Ground-space overlaps and the gap of a 4-state chain with a matrix-product ground state

On an infinite chain with the states |0⟩, |1⟩, |2⟩, |3⟩, Ω has amplitudes ⋯A(s₁)A(s₂)⋯, where
A(0) = [[1,1], [1,0]]
A(1) = [[1,0], [−2,0]]
A(2) = [[2,−1], [0,0]]
A(3) = [[1,−1], [2,1]]
In H = Σhᵢ, each h projects 2 adjacent sites on the kernel of their density matrix in Ω. Bound the bulk gap Δ.

All bounds are rounded outwards (lower ones down, upper ones up). Percentages come from the printed bounds.

The entries of A(s₁)A(s₂) give the 2-site states that occur in Ω:
(1,1): 2|00⟩ − |01⟩ + 2|02⟩ + 3|03⟩ + |10⟩ + |11⟩ + 2|12⟩ + |13⟩ + |20⟩ + 4|21⟩ + 4|22⟩ + 3|31⟩ + 2|32⟩ − |33⟩
(1,2): |00⟩ − |02⟩ + |10⟩ − |12⟩ − |13⟩ + 2|20⟩ − 2|22⟩ − 3|23⟩ + |30⟩ − |32⟩ − 2|33⟩
(2,1): |00⟩ + |01⟩ + 2|02⟩ + |03⟩ − 2|10⟩ − 2|11⟩ − 4|12⟩ − 2|13⟩ + 3|30⟩ + 4|32⟩ + 4|33⟩
(2,2): |00⟩ − |02⟩ − |03⟩ − 2|10⟩ + 2|12⟩ + 2|13⟩ + 2|30⟩ − 2|32⟩ − |33⟩
They span 4 of 16 dimensions. Products of length 1 span all 2×2 matrices and 2 sites have exactly 4 zero-energy states. So on any longer stretch those differ only by their end indices, and Ω is the infinite chain's only one.

Lower bounds. Let εₘ be the least nonzero level of m consecutive terms with open ends. Terms more than 1 apart commute, so their products are ≥ 0, and ‖h‖ ≤ 1. Squaring the block and adding its translates, as Knabe did, then gives Δ ≥ (mεₘ − 1)/(m − 1). Gosset and Mozgunov's weights j(m + 1 − j) on the terms give (25/21)(ε₄ − 1/5) at m = 4. A semidefinite program also finds a γ for which H² − γH splits into positive m-term pieces and positive distant products, so Δ ≥ γ.
m | largest matrix | εₘ ≥ | Knabe | Gosset–Mozgunov | unknowns in the program | γ | seconds
2 | 64 | 0.4237 | none | none | 78 | 0.258 | 0.04
3 | 256 | 0.4083 | 0.112 | 0.150 | 1830 | 0.3616 | 4
4 | 1024 | 0.3955 | 0.194 | 0.232 | – | not run | 0.8

The transfer map E(X) = ΣA(s)XA(s)ᵀ is [[7,−2,−2,3], [1,1,−1,−1], [1,−1,1,−1], [9,2,2,1]] on X₁₁,X₁₂,X₂₁,X₂₂. From (x − 2)(x − 10)(x² + 2x + 8) = 0 its top eigenvalue is λ = 10, with left eigenvector L = [[47,−6], [−6,17]] and right R = diag(1, 1). The next in modulus is 2.83e^(±0.62πi), so the correlation length is 0.792.

Inner products of n-site ground states are entries of Eⁿ:
E²: [[72,−8,−8,28], [−2,−2,−6,2], [−2,−6,−2,2], [76,−16,−16,24]]
E³: [[740,−88,−88,260], [−4,12,4,4], [−4,4,12,4], [716,−104,−104,284]]
E⁴: [[7344,−960,−960,2656], [24,24,8,−24], [24,8,24,−24], [7360,−864,−864,2640]]
E⁵: [[73392,−9376,−9376,26608], [−16,−80,−112,16], [−16,−112,−80,16], [73552,−9440,−9440,26448]]
They fix δ = ‖G_XY G_YZ − G_XYZ‖, where G projects on the zero-energy states of adjacent stretches X, Y, Z. Following Fannes, Nachtergaele and Werner, cover the chain by blocks XY of m terms, s = |X| = |Z| sites apart. Each is at least εₘ(1 − G), and those projectors add up to an operator with gap at least 1 − 2δ. Averaging over the s placements gives Δ ≥ (s/m)εₘ(1 − 2δ):
2+1+2 sites: δ ≤ 0.516, no bound
2+2+2 sites: δ ≤ 0.132, Δ ≥ (2/3)·0.4083·0.736 ≥ 0.200
3+2+3 sites: δ ≤ 0.128, Δ ≥ (3/4)·0.3955·0.744 ≥ 0.220
Nachtergaele's martingale method instead sorts an excitation by the leftmost site Z at which it leaves the ground space. If YZ has n sites and m terms, X is infinite and δ√n < 1, then Δ ≥ εₘ(1 − δ√n)²/m:
∞+2+1 sites: δ ≤ 0.132, δ√3 ≤ 0.229, Δ ≥ 0.4237·0.771²/2 ≥ 0.125
∞+3+1 sites: δ ≤ 0.0307, δ√4 ≤ 0.062, Δ ≥ 0.4083·0.938²/3 ≥ 0.119
∞+4+1 sites: δ ≤ 0.0107, δ√5 ≤ 0.024, Δ ≥ 0.3955·0.976²/4 ≥ 0.0941

One site has density matrix [[99,19,35,10], [19,139,118,−21], [35,118,235,123], [10,−21,123,167]]/640. A single mode Σₓe^(ikx)(Oₓ − ⟨O⟩)Ω is orthogonal to Ω, so Δ is at most its energy f/S, where f and S are the Fourier sums over all x of ⟨O₀†HOₓ⟩ and of the connected Cₓ = ⟨O₀†Oₓ⟩. Cₓ and S come from unrounded values. The 9 best distinct bounds from the |s⟩⟨t|, with k the best multiple of π/2 or π/3 for each O:
O | ⟨O⟩ | C₀, C₁, C₂ | f | k | S | Δ ≤
|0⟩⟨0| | 99/640 | 0.131, 0.0125, 0.00481 | 0.183 + 0.0264 cos k | 0 | 0.162 | 1.30
|0⟩⟨2| | 7/128 | 0.364, −49/16384, −0.0121 | 0.498 − 0.00485 cos k | π/2 | 0.389 | 1.29
|1⟩⟨1| | 139/640 | 0.170, −0.0255, 0.0115 | 0.235 − 0.0223 cos k | π | 0.242 | 1.07
|2⟩⟨0| | 7/128 | 0.152, −49/16384, −0.0121 | 0.198 − 0.0137 cos k | π/2 | 0.177 | 1.12
|2⟩⟨1| | 59/320 | 0.183, 0.0398, 0.00841 | 0.257 + 0.0470 cos k | 0 | 0.277 | 1.10
|2⟩⟨2| | 47/128 | 0.232, 0.0120, −0.0137 | 0.336 + 0.0292 cos k | π/2 | 0.261 | 1.29
|3⟩⟨0| | 1/64 | 0.154, −0.00509, −0.00862 | 0.17897 − 0.0078652 cos k | π/2 | 0.17209 | 1.04
|3⟩⟨1| | −21/640 | 0.216, 0.0266, −0.000983 | 0.207 + 0.0268 cos k | 0 | 0.274 | 0.854
|3⟩⟨2| | 123/640 | 0.330, −0.0205, 0.00352 | 0.449 − 0.0297 cos k | π | 0.371 | 1.30
Optimizing a plane wave of one tensor that replaces the A's on 1, 2, 3, 4 sites (12, 48, 192, 768 parameters, 4 s) gives Δ ≤ 0.379, 0.3708, 0.3704, 0.3704 at k = 5π/8.

So 0.3616 ≤ Δ ≤ 0.3704, a width of 2.4% of the upper bound. Overlapping blocks reach 59% of the upper bound, and the martingale method 34%.